A renormalized lower bound for the spin-1 Heisenberg chain with single-ion anisotropy and biquadratic exchange

Each site n ∈ ℤ has a spin Sₙ of length 1 (ħ = 1), and

H = Σₙ [Sₙ·Sₙ₊₁ + 0.5 (Sᶻₙ)² − 0.5 (Sₙ·Sₙ₊₁)²].

Bound the ground-state energy per site, e, by consistent marginals that a matrix-product tensor compresses.

Bounds are rounded outwards (lower ones down, upper ones up). Gaps come from the printed numbers.

Take the matrix-product state with A(+) = [[0, 0], [5, 0]], A(0) = [[−4, 0], [0, 4]] and A(−) = [[0, −5], [0, 0]]. On the entries 11, 12, 22 of a symmetric M, its transfer map M → ΣAMAᵀ is [[16, 0, 25], [0, −16, 0], [25, 0, 16]], with leading eigenvalue 41. Contracting with the fixed point [[0.500, 0], [0, 0.500]] (shown rounded) on both sides gives ⟨Sₙ·Sₙ₊₁⟩ = −1.3236, ⟨(Sᶻₙ)²⟩ = 0.6098 and ⟨(Sₙ·Sₙ₊₁)²⟩ = 2.0000, so e ≤ −2.018. Bond dimension χ = 48 gives e ≤ −2.373. The best product state found has −1.766, which puts the correlation energy at about 0.607. Gaps to −2.373, in brackets below, are fractions of that.

Minimizing the energy over density matrices of a window whose left and right marginals agree gives e ≥ −3.680 on 2 sites (215%), −2.590 on 3 (36%), −2.587 on 4 (35%) and −2.456 on 5 (14%), the last in 0.5 s.

Beyond four sites, keep only ω = (1⊗W⊗1)ρ(1⊗W⊗1)ᵀ, of side 9χ², where W sends the inner spins to the product of their matrices: ++ → [[0, 0], [0, 0]], +0 → [[0, 0], [−20, 0]], +− → [[0, 0], [0, −25]], 0+ → [[0, 0], [20, 0]], 00 → [[16, 0], [0, 16]], 0− → [[0, 20], [0, 0]], −+ → [[−25, 0], [0, 0]], −0 → [[0, −20], [0, 0]], −− → [[0, 0], [0, 0]], and so on. If R and L multiply in one more spin's matrix on the right and on the left, the next length's ω′ ⪰ 0 has tr_right ω′ = (1⊗R)ω(1⊗R)ᵀ and tr_left ω′ = (L⊗1)ω(L⊗1)ᵀ. The state is also averaged over rotations about z and the rotation by π about x, which the four-site ρ must respect. The true state meets all these conditions whatever the tensor, so each entry below is a lower bound on e. A column ends when it stalls, closes the gap or grows costly.

sites | side of ρ | the tensor above | a χ = 3 tensor with energy −2.310
6 | 729 | −2.456 (14%), 0.3 s | −2.455 (14%), 2 s
8 | 6561 | −2.441 (11%), 0.5 s | −2.424 (8.4%), 4 s
12 | 3¹² | −2.438 (11%), 0.9 s | −2.410 (6.1%), 11 s
16 | 3¹⁶ | −2.437 (11%), 1 s | −2.407 (5.6%), 16 s
24 | 3²⁴ | not run | −2.406 (5.4%), 30 s

Compression leaves a gap of 0.033 at best in this table, 2.5 times smaller than the 0.083 of five full sites. A random χ = 2 tensor gives −2.449 (13%) on 12 sites. Altogether −2.406 ≤ e ≤ −2.373. The lower bound comes from the table's entry for 24 sites and χ = 3, and the upper from the state with χ = 48, by separate certificates that are not printed.

uncertified mean | optimum on 24 sites, χ = 3 | a trial state of large χ
Sₙ·Sₙ₊₁ | −1.3238 | −1.2939
(Sᶻₙ)² | 0.5317 | 0.4966
(Sₙ·Sₙ₊₁)² | 2.6954 | 2.6553